Ground-state bootstrap of a soft mode with three components

On the whole of ℝ³, with ħ = 1, H = ½(p_x² + p_y² + p_z²) + V and
  V = −0.5(x² + y² + z²) + 0.25(x² + y² + z²)² + 3(x²y² + x²z² + y²z²) − 0.5xy − 0.5xyz.
Bound the ground energy E₀ on both sides.

Bounds, including derived ones, are rounded outwards (lower ones down, upper ones up). Widths, growth factors and percentages come from the printed numbers, and keep two significant digits.

Expanded, V = 0.25x⁴ + 3.5x²y² + 3.5x²z² + 0.25y⁴ + 3.5y²z² + 0.25z⁴ − 0.5xyz − 0.5x² − 0.5xy − 0.5y² − 0.5z². The ground state is invariant under (x, y) → (−x, −y) and (x, y) → (y, x). The partial derivatives of V are
  V_x = x³ + 7xy² + 7xz² − 0.5yz − x − 0.5y
  V_y = 7x²y + y³ + 7yz² − 0.5xz − 0.5x − y
  V_z = 7x²z + 7y²z + z³ − 0.5xy − z
Stationarity, ⟨[H, O]⟩ = 0, gives
  O = xp_x: ⟨p_x²⟩ = ⟨x⁴⟩ + 7⟨x²y²⟩ + 7⟨x²z²⟩ − 0.5⟨xyz⟩ − ⟨x²⟩ − 0.5⟨xy⟩
  O = zp_z: ⟨p_z²⟩ = 7⟨x²z²⟩ + 7⟨y²z²⟩ + ⟨z⁴⟩ − 0.5⟨xyz⟩ − ⟨z²⟩
  O = p_z: 7⟨x²z⟩ + 7⟨y²z⟩ + ⟨z³⟩ − 0.5⟨xy⟩ − ⟨z⟩ = 0
So E₀ = ⟨ε⟩, with ε = 0.75x⁴ + 10.5x²y² + 10.5x²z² + 0.75y⁴ + 10.5y²z² + 0.75z⁴ − 1.25xyz − x² − xy − y² − z².

Every state has ⟨O†O⟩ ≥ 0, and the ground state also has ⟨O†[H, O]⟩ ≥ 0, as O cannot lower its energy. For O = ∂_x + W, with a polynomial W, these are ⟨P⟩ ≥ 0 and ⟨N⟩ ≥ 0, where
  P = xV_x + W² − W_x, N = ½V_xx − 2WV_x + 0.5|∇W|², and likewise in the other variables.

From below:
  O = ∂_x + 0.9x − 0.1y − 0.2yz: P₁ = x⁴ + 7x²y² + 7x²z² + 0.04y²z² − 0.86xyz + 0.04y²z − 0.19x² − 0.68xy + 0.01y² − 0.9
  O = ∂_y − 0.1x + 0.9y − 0.2xz: P₂ = 7x²y² + 0.04x²z² + y⁴ + 7y²z² + 0.04x²z − 0.86xyz + 0.01x² − 0.68xy − 0.19y² − 0.9
  O = ∂_z + 0.9z − 0.2xy: P₃ = 0.04x²y² + 7x²z² + 7y²z² + z⁴ − 0.86xyz − 0.19z² − 0.9
  ε − 0.5P₁ − 0.5P₂ − 0.5P₃ = 0.25x⁴ + 3.48x²y² + 3.48x²z² + 0.25y⁴ + 3.48y²z² + 0.25z⁴ − 0.02x²z + 0.04xyz − 0.02y²z − 0.91x² − 0.32xy − 0.91y² − 0.905z² + 1.35
This equals 0.44 + Σ vᵀGv, where the positive pivots of G's Gaussian elimination show that it is a sum of squares:
  v = (z², y², xy, x², z, 1), G = [0.25, 0.24, 0.09, 0.24, 0, −0.46; 0.24, 0.25, 0, 0.24, −0.01, −0.455; 0.09, 0, 3, 0, 0.02, −0.16; 0.24, 0.24, 0, 0.25, −0.01, −0.455; 0, −0.01, 0.02, −0.01, 0.015, 0; −0.46, −0.455, −0.16, −0.455, 0, 0.91], pivots ≈ 0.25, 0.020, 2.6, 0.014, 0.0075, 0.035
  v = (yz, xz), G = [3, −0.09; −0.09, 3], pivots ≈ 3.0, 3.0
Hence E₀ ≥ 0.44.

From above:
  O = ∂_x + 4x − 0.1y: N₄ = −8x⁴ + 0.2x³y − 56x²y² − 56x²z² + 1.4xy³ + 1.4xyz² + 4xyz − 0.1y²z + 9.5x² + 3.8xy + 3.4y² + 3.5z² + 7.505
  O = ∂_y − 0.1x + 4y: N₅ = 1.4x³y − 56x²y² + 0.2xy³ + 1.4xyz² − 8y⁴ − 56y²z² − 0.1x²z + 4xyz + 3.4x² + 3.8xy + 9.5y² + 3.5z² + 7.505
  O = ∂_z + 4z: N₆ = −56x²z² − 56y²z² − 8z⁴ + 4xyz + 3.5x² + 3.5y² + 9.5z² + 7.5
  −ε − 0.11N₄ − 0.11N₅ − 0.11N₆ = 0.13x⁴ − 0.176x³y + 1.82x²y² + 1.82x²z² − 0.176xy³ − 0.308xyz² + 0.13y⁴ + 1.82y²z² + 0.13z⁴ + 0.011x²z − 0.07xyz + 0.011y²z − 0.804x² + 0.164xy − 0.804y² − 0.815z² − 2.4761
This equals −3.8 + Σ vᵀGv:
  v = (z², y², xy, x², 1), G = [0.13, 0.125, −0.026, 0.125, −0.4075; 0.125, 0.13, −0.088, 0.129, −0.40413; −0.026, −0.088, 1.562, −0.088, 0.08243; 0.125, 0.129, −0.088, 0.13, −0.40413; −0.4075, −0.40413, 0.08243, −0.40413, 1.3239], pivots ≈ 0.13, 0.0098, 1.2, 0.0019, 0.024
  v = (yz, xz, y, x), G = [1.57, −0.128, 0.0055, −0.0175; −0.128, 1.57, −0.0175, 0.0055; 0.0055, −0.0175, 0.00426, −0.00043; −0.0175, 0.0055, −0.00043, 0.00426], pivots ≈ 1.6, 1.6, 0.0041, 0.0040
Hence E₀ ≤ 3.8.

Give weight 1 to x, y and z and weight 2 to each momentum. Both conditions, for all O up to a total weight, and stationarity, for products of two such O, form a semidefinite program in the moments. Its least and greatest ⟨H⟩ bound E₀, and its duals are checked exactly. The width between the bounds is relative to the zero-point energy, E₀ − min V ≈ 2.10.

constraints | free moments | lower | upper | width | seconds
⟨V⟩ with position moments only | 13 | −0.2710 | none | — | 0.02
weight 2, without ⟨O†[H, O]⟩ ≥ 0 | 12 | 0.52 | none | — | 0.02
weight 2 (13 operators) | 17 | 0.52 | 3.74 | 1.5 | 0.04
weight 3 (32 operators) | 45 | 1.815 | 2.03 | 0.10 | 0.1
weight 4 (71 operators) | 85 | 1.83184 | 1.8375 | 0.0027 | 1
weight 5 (140 operators) | 165 | 1.8322406 | 1.832284 | 2.1×10⁻⁵ | 9

Trial states give E₀ ≤ 1.911 (Hartree product) and E₀ ≤ 1.8322451 (24 oscillator states a variable). The bootstrap's upper bound passes the first at weight 4.

With constraints left out at weight 4, each bound's distance from the opposite end of the best interval, [1.8322406, 1.8322451], grows by the factor in brackets:

restriction | lower | upper
momenta appear in no product | 1.806 (×65) | 3.51 (×320)
no O above weight 2 mixes variables | 0.92 (×2300) | 3.49 (×320)
no O above weight 2 mixes three variables | 1.83178 (×1.1) | 1.853 (×3.9)
⟨O†O⟩ only without momenta | 1.12 (×1800) | 2.33 (×95)
⟨O†[H, O]⟩ ≥ 0 only to weight 3, stationarity kept | 1.815 (×43) | 2.03 (×38)

The same constraints bound other means. The further columns are uncertified.

mean of | certified at weight 4 | a loose optimum at weight 2, without ⟨O†[H, O]⟩ ≥ 0 | Hartree product state
z | [−0.0005, 0.0038] | 0.0025 | 0 within 10⁻⁴
x² | [0.2864, 0.2893] | 0.5856 | 0.27
z² | [0.2842, 0.2883] | 0.58 | 0.27
xy | [0.0150, 0.0173] | 0.044 | 0 within 10⁻⁴
y²z² | [0.06785, 0.06835] | 0 within 10⁻⁴ | 0.071
x⁴ | [0.2477, 0.2536] | 1.017 | 0.21
p_x² | [0.9105, 0.9141] | 0.43 | 0.94

The loose optimum has ⟨x⁴⟩/⟨x²⟩² = 2.97, while the true ratio is in [2.95, 3.10]. O = x + y + 0.02xz + 0.02yz − 0.15x²y − 0.15xy² − 0.15xz² − 0.15yz² has zero mean, ⟨O[H, O]⟩ ≤ 0.8476 and ⟨O²⟩ ≥ 0.5199, so E₁ − E₀ ≤ 1.631 (diagonalization gives 1.608). A Gaussian with variances 0.27, 0.27 and 0.27 gives E₀ ≤ 1.9134, above the best upper bound by 3.9% of the zero-point energy.